Frustrating spins 1/2 and 1 on an elongated triangular pyramid

Sites 1, 2, 3 have spin s = 1; sites 4, 5, 6, 7 have spin s = 1/2. H = Σ J Sᵢ·Sⱼ over 12 bonds:
J = 1 on 1–4, 1–7, 2–5, 2–7, 3–6, 3–7
J = x on 1–2, 1–3, 2–3, 4–5, 4–6, 5–6
As x rises from 0, bound the first point x* at which the ground state's total spin changes.

Bounds are rounded outwards (lower ones down, upper ones up), and the intercepts and slopes of the states' lines are rounded up. Percentages come from the printed bounds.

Write H = A + xB. For x ≤ 0, Lieb–Mattis applies to the sublattices {1,2,3} and {4,5,6,7}, of spins 3×1 = 3 and 4×1/2 = 2, so S = 1. Let E be the lowest energy with S = 1, and F that of the other 5 sectors. Certified diagonalization (<0.1 s) gives, at x = 0:
S | multiplets | energy ≥ | slope ⟨B⟩ ≤
0 | 13 | −4.142 | −0.827
1 | 30 | −4.758 | 2.261
2 | 29 | −3.579 | 3.131
3 | 17 | −2.165 | 3.710
4 | 6 | −0.619 | 3.751
The one sector left out has energy ≥ 2.999.

Split B into solvable pieces, with S(…) summing spins:
  0.5 S(1,2,3)² ≥ 0
  0.5 S(4,5,6)² ≥ 0.5×(1/2)×(3/2) = 0.375
Subtract the squares' s(s+1) terms, 1.5×2 + 1.5×0.75 = 4.125. So B ≥ 0.375 − 4.125 = −3.75. By Weyl, F ≥ −4.142 − 3.75x while E's state at x = 0 gives E ≤ −4.757 + 2.261x, so x* ≥ 0.615/6.011 ≥ 0.102.

E and F are concave, so they lie above their chords and below their states' lines ⟨A⟩ + x⟨B⟩. The spin holds while one of E's lines is under F's chords, and has changed once one of F's lines is under E's chords. A coarse scan first finds the spin changed at x = 0.5, so start there.
x = 0.5: E ≥ −4.368 with line −4.051 − 0.631x, and F ≥ −4.861 (S = 0) with line −3.874 − 1.971x.
  −4.757 + 2.261x minus F's chord is −0.615 at 0 and 1.2345 at 0.5, so x* ≥ 0.5×0.615/1.8495 ≥ 0.16.
  −3.874 − 1.971x minus E's chord is 0.884 at 0 and −0.4915 at 0.5, so x* ≤ 0.5×0.884/1.3755 ≤ 0.33.
x = 0.2: E ≥ −4.415 with line −4.633 + 1.096x, and F ≥ −4.358 (S = 0) with line −4.09 − 1.336x.
  [0, 0.2] is safe: at worst, at 0.2, −4.413 < −4.358.
  −4.633 + 1.096x minus F's chord is −0.0558 at 0.2 and 0.776 at 0.5, so x* ≥ 0.2 + 0.3×0.0558/0.8318 ≥ 0.220.
  −4.09 − 1.336x minus E's chord is 0.0578 at 0.2 and −0.39 at 0.5, so x* ≤ 0.2 + 0.3×0.0578/0.4478 ≤ 0.239.
x = 0.25: E ≥ −4.3679 with line −4.5569 + 0.7563x, and F ≥ −4.4277 (S = 0) with line −4.0631 − 1.4581x.
  −4.633 + 1.096x minus F's chord is −0.0558 at 0.2 and 0.0687 at 0.25, so x* ≥ 0.2 + 0.05×0.0558/0.1245 ≥ 0.2224.
  −4.0631 − 1.4581x minus E's chord is 0.06028 at 0.2 and −0.059725 at 0.25, so x* ≤ 0.2 + 0.05×0.06028/0.120005 ≤ 0.2252.
x = 0.224: E ≥ −4.3898 with line −4.5986 + 0.9325x, and F ≥ −4.3906 (S = 0) with line −4.078 − 1.3953x.
  −4.5986 + 0.9325x minus F's chord is −0.0541 at 0.2 and 0.00088 at 0.224, so x* ≥ 0.2 + 0.024×0.0541/0.05498 ≥ 0.2236.
  −4.078 − 1.3953x minus E's chord is 0.05794 at 0.2 and −0.0007472 at 0.224, so x* ≤ 0.2 + 0.024×0.05794/0.0586872 ≤ 0.2237.

So 0.2236 ≤ x* ≤ 0.2237. The width is 0.045% of the lower end, and Weyl's bound reached 46% of that end. To first order in x, S = 0 would cross at (−4.142 + 4.758)/(2.261 + 0.827) ≈ 0.199. Classical spins start to cant near 0.127. Further diagonalization finds a ground state with S = 0 at x = 0.225, 0.5, 1, 1.5, 2, 3, 5 and 10.